Moment hierarchy for the spin-1/2 XY model on an eight-coordinated hexagonal net, J = (1, 0.8)

Spins 1/2 with Pauli matrices X, Y, Z sit on an infinite eight-coordinated hexagonal net. Its 3D cell has three sites (A1 to A3), and A2(0,0,−1) is A2 shifted by (0,0,−1) cells. Each cell's twelve bonds form two symmetry classes:
class 1, J₁ = 1: A1–A2(0,0,−1), A1–A2(−1,0,−1), A1–A3(0,0,1), A1–A3(−1,−1,1), A2–A3, A2–A3(0,−1,0) (making separate nets)
class 2, J₂ = 0.8: A1–A2, A1–A2(−1,0,0), A1–A3, A1–A3(−1,−1,0), A2–A3(0,0,1), A2–A3(0,−1,1) (making a connected net)
H = Σ J (XᵢXⱼ + YᵢYⱼ) counts each bond once. Bound the ground-state energy per site, e.

Bounds and proved ranges are rounded outwards (lower ends down, upper ends up). Gaps and percentages come from the printed numbers.

Let t₁, t₂ be the means of ⟨XX + YY⟩ over each class. Then e = 2t₁ + 1.6 t₂. Averaged over spin rotations about z, a bond has ⟨XX⟩ = ⟨YY⟩ = t/2. Squares give a first bound. Products are symmetrized, so that anticommuting strings cancel, and a string outside H is bounded by ±1.
Call A1 site 0 and A2(0,0,−1), A3(0,0,1), A2(−1,0,−1), A3(−1,−1,1), A2, A3, A2(−1,0,0), A3(−1,−1,0) sites 1 to 8, with T₁ = X₀X₁+X₀X₂+X₀X₃+X₀X₄+Y₀Y₁+Y₀Y₂+Y₀Y₃+Y₀Y₄ and T₂ = X₀X₅+X₀X₆+X₀X₇+X₀X₈+Y₀Y₅+Y₀Y₆+Y₀Y₇+Y₀Y₈. For V = 9.15 + T₁ + 0.74 T₂,
  0 ≤ V² = 83.7225 + 18.3 T₁ + 13.542 T₂ + T₁² + 1.48 T₁T₂ + 0.5476 T₂².
On average T₁ = 4t₁, T₂ = 4t₂, T₁² ≤ 40, T₁T₂ ≤ 24 + 4t₂ and T₂² ≤ 32 + 4t₁, so 75.3904 t₁ + 60.088 t₂ ≥ −176.7657.
Multiplying by 0.02653 gives e ≥ −4.6896 + R, with the remainder R = −0.00011 t₁ + 0.00587 t₂ (rounded away from zero). Since t₁ ≤ 2 and t₂ ≥ −2, R ≥ −0.01196. So e ≥ −4.7016.

Any state bounds e from above. These repeat a unit along the given cell vectors, perhaps with commuting or disjoint gates on top, so that interval arithmetic can evaluate them on the infinite lattice.
optimized unit | repeated by | e ≤
three unentangled spins | (1,0,0) (0,1,0) (0,0,1) | −1.8 + 10⁻⁶
three spins with 12 commuting gates exp(−iθSᶻSᶻ), one a bond, in local axes | (1,0,0) (0,1,0) (0,0,1) | −1.8704
one 15-site cluster | (1,1,−2) (1,0,1) (0,1,2) | −1.8412
one 15-site cluster joined by three 4-site and one 3-site gate | (1,1,−2) (1,0,1) (0,1,2) | −1.8615

The matrix ⟨P†Q⟩ over any list of operators is positive semidefinite in every state. A ground state averaged over symmetries keeps its energy, so entries can be equated under translations and 12 point operations, and many vanish or coincide by spin symmetries and time reversal. Optimizing over the remaining entries, or moments, is a semidefinite program, whose dual certificate is verified in interval arithmetic. The list is centred on A1, with 1 included, and reach is the sum of an operator's sites' distances from the centre, in bonds. For example, with A1, A2(0,0,−1), A2, A3(0,0,1) as sites 0 to 3, the matrix's real part includes
P \ Q | X₀ | X₁ | X₂ | iZ₀Y₂ | iZ₀Y₃
X₀ | 1 | (1/2)t₁ | (1/2)t₂ | (1/2)t₂ | (1/2)t₁
X₁ | (1/2)t₁ | 1 | ⟨X₁X₂⟩ | 0 | 0
X₂ | (1/2)t₂ | ⟨X₁X₂⟩ | 1 | −⟨Z₀Z₂⟩ | 0
iZ₀Y₂ | (1/2)t₂ | 0 | −⟨Z₀Z₂⟩ | 1 | (1/2)t₂
iZ₀Y₃ | (1/2)t₁ | 0 | 0 | (1/2)t₂ | 1

rung | operators added (how many) | moments | e ≥ | relative gap to −1.8704 | uncertified t₁, t₂ | seconds
1 | X, Y, Z to reach 1 (27); H's own bond strings to reach 1 (16) | 18 | −3.1385 | 68% | −1.26, −0.39 | <0.1
2 | X, Y, Z to reach 4 (735); H's own bond strings to reach 4 (180) | 1092 | −2.9679 | 59% | −1.31, −0.21 | 3
3 | other Pauli strings on bonds to reach 2 (98) | 1336 | −2.4893 | 33% | −1.04, −0.26 | 4
4 | other Pauli strings on bonds to reach 4 (630) | 3425 | −2.4798 | 33% | −1.03, −0.26 | 21

Starting from rung 3's −2.4893, each group of operators is either dropped or extended by one shell, and the extensions' gains were used to choose rung 4:
operators | e ≥ if dropped | next reach (how many) | moments | e ≥ if extended
X, Y, Z | −2.7413 | not run | – | –
H's own bond strings | −2.4983 | 5 (444) | 2565 | −2.4893
other Pauli strings on bonds | −2.9679 | 3 (406) | 2599 | −2.4805
Dropping other Pauli strings on bonds costs most, 0.4786 or 77% of that rung's gap. Of the extensions that were run, that of other Pauli strings on bonds gains most, 0.0088 or 1.4% of that rung's gap.

Rung 4 raises the −4.7016 worked out above to −2.4798, with a separate certificate that isn't printed. So −2.4798 ≤ e ≤ −1.8704, which is 0.0704 to 0.6798 below the unentangled state's −1.8. Minimizing and maximizing a mean under rung 3 and e ≤ −1.8704 bounds it too.
symmetry-averaged mean | rung 4, uncertified | best trial state | proved range
t₁ | −1.032 | −0.522 | −1.131 to −0.347
t₂ | −0.260 | −0.517 | −0.735 to 0.187
XX on A1–A1(0,0,1) (2 steps) | 0.284 | not run | −0.349 to 0.820
XX on A1–A2(0,1,0) (2 steps) | −0.057 | not run | −0.408 to 0.788
XX on A1–A1(0,1,0) (3 steps) | 0.436 | not run | −0.766 to 0.844
XX on A1–A1(0,1,1) (3 steps) | 0.225 | not run | −0.739 to 0.799
XX on A1–A2(0,0,2) (4 steps) | 0.434 | not run | not run

At other values of J₂, rung 3 and a state with commuting gates, its repeating unit and angles chosen afresh for each row, give these bounds, beside the rung's uncertified means:
J₂ | e ≥ | e ≤ | relative gap | t₁ | t₂ | XX on A1–A1(0,0,1)
0.2 | −2.2772 | −1.9655 | 16% | −1.12 | −0.08 | 0.09
0.4 | −2.3221 | −1.9042 | 22% | −1.10 | −0.15 | 0.17
0.6 | −2.3954 | −1.8440 | 30% | −1.07 | −0.21 | 0.24
1 | −2.6021 | −2.0782 | 25% | −0.99 | −0.31 | 0.32
1.2 | −2.7378 | −2.2877 | 20% | −0.92 | −0.37 | 0.36
1.6 | −3.1084 | −2.7100 | 15% | −0.64 | −0.57 | 0.44